Finite-size gap criteria for a 4-state chain with a matrix-product ground state

On an infinite chain with the states |0⟩, |1⟩, |2⟩, |3⟩, Ω has amplitudes ⋯A(s₁)A(s₂)⋯, where
A(0) = [[1,−1], [0,0]]
A(1) = [[0,2], [−1,−3]]
A(2) = [[0,1], [2,−2]]
A(3) = [[0,2], [1,0]]
In H = Σhᵢ, each h projects 2 adjacent sites on the kernel of their density matrix in Ω. Bound the bulk gap Δ.

All bounds are rounded outwards (lower ones down, upper ones up). The percentage width comes from the printed bounds, as does the percentage after “at least”, which is rounded down.

The entries of A(s₁)A(s₂) give the 2-site states that occur in Ω:
(1,1): |00⟩ + |01⟩ − 2|02⟩ − |03⟩ − 2|11⟩ + 4|12⟩ + 2|13⟩ − |21⟩ + 2|22⟩ + |23⟩ − 2|31⟩ + 4|32⟩ + 2|33⟩
(1,2): −|00⟩ + 5|01⟩ + 3|02⟩ + 2|03⟩ − 6|11⟩ − 4|12⟩ − 3|21⟩ − 2|22⟩ − 6|31⟩ − 4|32⟩
(2,1): −|10⟩ + 3|11⟩ − 6|12⟩ − 3|13⟩ + 2|20⟩ + 2|21⟩ − 4|22⟩ − 2|23⟩ + |30⟩
(2,2): |10⟩ + 7|11⟩ + 5|12⟩ − 2|13⟩ − 2|20⟩ + 10|21⟩ + 6|22⟩ + 4|23⟩ − |30⟩ + 2|31⟩ + |32⟩ + 2|33⟩
They span 4 of 16 dimensions. Products of length 1 span all 2×2 matrices and 2 sites have exactly 4 zero-energy states. So on any longer stretch those differ only by their end indices, and Ω is the infinite chain's only one. The range of h is the orthogonal complement, spanned by these vectors:
|10⟩ + |30⟩
|00⟩ + |02⟩ − |03⟩
|10⟩ + |20⟩ − |30⟩
|03⟩ + |20⟩ + |22⟩ − |23⟩
|00⟩ + |01⟩ − |10⟩ − |12⟩ + |13⟩ + |22⟩ + |31⟩
|00⟩ − 2|13⟩ − |21⟩ + |22⟩
|01⟩ + |03⟩ + |11⟩ + |12⟩ − |13⟩ − |21⟩ − |23⟩
|00⟩ − |01⟩ + |03⟩ + |10⟩ − |12⟩ + |13⟩ + |23⟩ + |33⟩
|00⟩ + |01⟩ + |12⟩ + |20⟩ − |22⟩ + |31⟩ − |32⟩ + |33⟩
|00⟩ − |02⟩ + |11⟩ + |13⟩ − |20⟩ − |23⟩ − |31⟩ − |32⟩
2|00⟩ + |03⟩ + |20⟩ + |23⟩ − |33⟩
|00⟩ + |01⟩ − |02⟩ + |03⟩ − |11⟩ − |20⟩ + |21⟩ − 2|23⟩ − |30⟩ + |31⟩

H² is H plus anticommutators, and only those of overlapping terms can be negative. Projectors obey {h₁,h₂} ≥ −c(h₁ + h₂), where c² is the largest eigenvalue x < 1 of h₁h₂. Its distinct blocks with such an x above 0:
On the 64 states connected to |000⟩ h₁ and h₂ have ranks 48 and 48; x = 0.143
So c ≤ 0.379: H² ≥ (1 − 2c)H gives Δ ≥ 0.242.

Finite-size criteria. Let εₘ be the least nonzero level of m consecutive terms. Here ε₄ ≥ 0.5837, so for weights wⱼ the translates of (Σwⱼhⱼ)² sum to at least ε₄(Σwⱼ)²H/4, by Cauchy–Schwarz. That sum counts the products of terms n apart with weight qₙ = Σwⱼwⱼ₊ₙ. Compared with q₁H², it lacks only products of commuting terms, which are ≥ 0, and h² = h bounds its excess.
Knabe's flat weights: w = (1, 1, 1, 1), q = (4, 3, 2, 1), so 3H² + H ≥ (4²/4)·0.5837H, and Δ ≥ 0.444.
Gosset and Mozgunov's j(m + 1 − j): w = (2, 3, 3, 2), q = (26, 21, 12, 4), so 21H² + 5H ≥ (10²/4)·0.5837H, and Δ ≥ 0.456.

The transfer map E(X) = ΣA(s)XA(s)ᵀ is [[1,−1,−1,10], [0,0,2,−8], [0,2,0,−8], [6,−1,−1,13]] on X₁₁,X₁₂,X₂₁,X₂₂. From (x + 2)(x³ − 16x² − 35x + 14) = 0 its top eigenvalue is λ = 17.91, with left eigenvector L = [[1,−0.2400], [−0.2400,2.818]] and right R = [[1,−0.7726], [−0.7726,1.537]]. The next in modulus is −2.26, so the correlation length is 0.483.

One site has density matrix [[0.040,−0.057,−0.042,−0.049], [−0.057,0.378,0.345,0.118], [−0.042,0.345,0.487,0.151], [−0.049,0.118,0.151,0.095]]. A single mode Σₓe^(ikx)(Oₓ − ⟨O⟩)Ω is orthogonal to Ω, so Δ is at most its energy f/S, where f and S are the Fourier sums over all x of ⟨O₀†HOₓ⟩ and of the connected Cₓ = ⟨O₀†Oₓ⟩. Cₓ and S come from unrounded values. The 9 best distinct bounds from the |s⟩⟨t|, with k the best multiple of π/2 or π/3 for each O:
O | ⟨O⟩ | C₀, C₁, C₂ | f | k | S | Δ ≤
|1⟩⟨0| | −0.0573 | 0.0367, −0.00457, 0.000225 | 0.0588 − 0.00644 cos k | π | 0.0463 | 1.41
|1⟩⟨1| | 0.378 | 0.235, −0.0284, −0.00297 | 0.24772 − 0.010186 cos k | π | 0.28526 | 0.905
|1⟩⟨2| | 0.345 | 0.368, 0.0652, −0.00467 | 0.3740 + 0.1694 cos k | π | 0.2269 | 0.902
|1⟩⟨3| | 0.118 | 0.0811, −0.0140, 0.000929 | 0.1047 − 0.02280 cos k | π | 0.1111 | 1.15
|2⟩⟨0| | −0.0418 | 0.0382, 0.00100, 0.000139 | 0.0485 + 0.00549 cos k | π | 0.0365 | 1.18
|2⟩⟨1| | 0.345 | 0.258, 0.0652, −0.00467 | 0.320 + 0.166 cos k | 2π/3 | 0.199 | 1.20
|2⟩⟨2| | 0.487 | 0.250, −0.0506, 0.0159 | 0.2595 − 0.02869 cos k | π | 0.3870 | 0.745
|2⟩⟨3| | 0.151 | 0.0721, −0.000402, 0.00142 | 0.0978 + 0.00910 cos k | π | 0.0761 | 1.17
|3⟩⟨1| | 0.118 | 0.364, −0.0140, 0.000929 | 0.510 + 0.00831 cos k | π | 0.394 | 1.28
Optimizing a plane wave of one tensor B that replaces the A's on 1, 2, 3, 4 sites (12, 48, 192, 768 parameters, 3 s) gives Δ ≤ 0.5578, 0.55679, 0.55678, 0.55678 at k = π.

The lower bounds from each length follow. A semidefinite program also finds a γ for which H² − γH splits into positive m-term pieces and positive distant products, so Δ ≥ γ.
m | largest matrix | εₘ ≥ | Knabe | Gosset–Mozgunov | unknowns in the program | γ | seconds
2 | 64 | 0.6215 | 0.243 | 0.243 | 78 | 0.526 | 0.04
3 | 256 | 0.5977 | 0.396 | 0.413 | 1830 | 0.55658 | 3
4 | 1024 | 0.5837 | 0.444 | 0.456 | – | not run | 0.9

So 0.55658 ≤ Δ ≤ 0.55678, a width of 0.036% of the upper bound. The level ε₄ exceeds Δ by at least 4.8%.

Multiplying A(1) by t and rebuilding h gives these brackets, from γ on 3 terms and B on 3 sites:
t | correlation length | Δ
1/3 | 0.919 | 0.320 to 0.363
1/2 | 0.823 | 0.397 to 0.406
1 | 0.483 | 0.556 to 0.557
2 | 0.590 | 0.432 to 0.438
3 | 0.682 | 0.199 to 0.208